⁴⁵Ti in the f7/2–p3/2–p1/2–f5/2 shell model with a Gaussian force, spin 1/2

⁴⁵Ti is modelled as two protons and three neutrons outside an inert ⁴⁰Ca core, in the finite basis of the orbits 0f7/2, 1p3/2, 1p1/2 and 0f5/2 at ε = 0, 2.1, 4 and 6.5 MeV. They interact only through the force v exp(−r₁₂²/(0.8 b)²), for oscillator orbitals of length b, with v = −48, −32, 16 and 80 MeV in triplet-even, singlet-even, triplet-odd and singlet-odd states. Bound E, the lowest of the 1,284 levels with spin I = 1/2.

Bounds are rounded outwards (lower ones down, upper ones up). Gaps come from the printed numbers, and each set of other percentages is rounded to sum to 100%, counting any unlisted rest.

Some diagonal elements of the interaction V, in MeV:
f7/2–f7/2, J = 0…7: −1.26, 0.46, −0.26, −0.19, −0.09, −0.57, −0.02, −1.86
f7/2–p3/2, J = 2…5: 0.34, −0.62, 0.02, −1.77 (T = 0) and −0.62, 0.10, −0.17, 0.27 (T = 1)
p3/2–p3/2, J = 0…3: −1.16, −0.35, −0.17, −1.66
Between J = 0 pairs in f7/2, p3/2, p1/2, f5/2, V ≈ [−1.26, −0.52, −0.42, −1.64; −0.52, −1.16, −1.03, −0.50; −0.42, −1.03, −0.43, −0.29; −1.64, −0.50, −0.29, −0.78].

Average over all determinants of protons (f7/2)², neutrons (f7/2)³. Pair counts times means of the unrounded V, isospin 0 then 1, are 3.375·(−0.947) + 6.625·(−0.131) for f7/2–f7/2. With Σε = 0, this centroid, taken without regard to spin, is −4.06.

H is the sum over 10 pairs of V + (ε₁ + ε₂)/4, whose lowest eigenvalues, with their (J, T), are at least −3.567 (1, 0), −2.278 (0, 1), −2.266 (3, 0) and −1.858 (7, 0). So E ≥ 10·(−3.567) ≥ −35.67. By Sasaki's bound one pair state holds at most (5 − 1)/2 = 2 pairs, so filling the multiplets gives E ≥ 6·(−3.567) + 4·(−2.278) ≥ −30.52.

Minimizing ⟨H⟩ over two-body density matrices that obey necessary conditions gives a lower bound. Coupled to good angular momentum, the matrix has 195 entries, with ⟨I²⟩ = 3/4 and ⟨T²⟩ ≥ 3/4. D, Q and G require ⟨O†O⟩ ≥ 0 for O = aa, a†a† and a†a, and T1 and T2 require ⟨O†O + OO†⟩ ≥ 0 for a†a†a† and a†a†a, in blocks labelled by the rank and isospin of O. Where a row's optimum clearly violates a block not yet imposed, one is named.
conditions | blocks, largest size | E ≥ | gap | violated eigenvalue | time
D | 14, 8 | −21.99 | 450% | G(1, 0): −0.29 | 50 ms
DQ | 28, 8 | −21.99 | 450% | G(1, 0): −0.29 | 0.1 s
DG | 30, 13 | −13.57 | 192% | T2(5/2, 1/2): −0.031 | 0.2 s
DQG | 44, 13 | −13.57 | 192% | T2(5/2, 1/2): −0.031 | 0.3 s
+T1 | 63, 61 | −13.57 | 192% | T2(5/2, 1/2): −0.031 | 2 s
+T2 | 84, 183 | −12.18 | 149% | – | 43 s
From above, diagonalization (21,691 states, 10 s) gives −7.32. So −12.18 ≤ E ≤ −7.32 MeV, with the lower bound from the +T2 row, whose own certificate isn't printed. Gaps to that upper bound are shares of 3.26 MeV, the trial state's gain below the centroid.

In the trial state, the DQG certificate's squares make up its gap of 6.25 MeV (G 71%, D 29%). Of its 16 G blocks, these matter most. Listed, from unrounded values, are the lowest eigenvalue at the DQ optimum, the MeV lost if the block is dropped, its squares' value in the trial state, and the main transitions in its leading square.
block | eigenvalue | loss | value | transitions
(1, 1) | −0.23 | 0.75 | 1.27 | 45% f5/2→f7/2, 12% f7/2→f7/2, 12% p1/2→p3/2
(1, 0) | −0.29 | 0.65 | 0.36 | 54% f5/2→f5/2, 21% f5/2→f7/2, 7% p1/2→p3/2
(3, 0) | −0.25 | 0.54 | 1.25 | 33% f5/2→f5/2, 20% f5/2→f7/2, 14% f7/2→f7/2
(5, 0) | −0.22 | 0.19 | 0.33 | 56% f5/2→f7/2, 24% f7/2→f7/2, 16% f5/2→f5/2
(2, 1) | −0.03 | 0.13 | 0.53 | 22% p3/2→f7/2, 17% f5/2→f7/2, 16% p1/2→p3/2
(2, 0) | −0.26 | 0.084 | 0.37 | 34% f5/2→p1/2, 22% f5/2→p3/2, 17% p1/2→f5/2
(4, 0) | −0.24 | 0.022 | 0.27 | 64% f5/2→p3/2, 14% p3/2→f5/2, 11% p1/2→f7/2

The orbits' occupations (uncertified), and the number of pairs in the fullest J = 0 isotriplet:
optimum | f7/2 | p3/2 | p1/2 | f5/2 | pairs
DQ | 3.46 | 0.83 | 0.29 | 0.43 | 6.00
DQG | 3.61 | 0.76 | 0.23 | 0.40 | 1.57
+T1 | 3.61 | 0.76 | 0.23 | 0.40 | 1.57
+T2 | 3.87 | 0.61 | 0.17 | 0.35 | 1.42
diagonalization | 3.46 | 0.96 | 0.33 | 0.25 | 0.96

The lowest level of each of these spins, with the same H, has these two lower bounds and upper bound:
I | DQG | +T2 | E ≤
1/2 | −13.57 | −12.18 | −7.32
3/2 | −13.56 | −12.19 | −9.25
5/2 | −13.51 | −12.15 | −9.40
7/2 | −13.42 | −12.07 | −9.78
9/2 | −13.29 | −11.95 | −8.80
11/2 | −13.11 | −11.77 | −8.96
13/2 | −12.90 | −11.53 | −8.29
These figures can't order I = 1/2, 3/2, 5/2, 9/2, 11/2 or 13/2 against I = 7/2.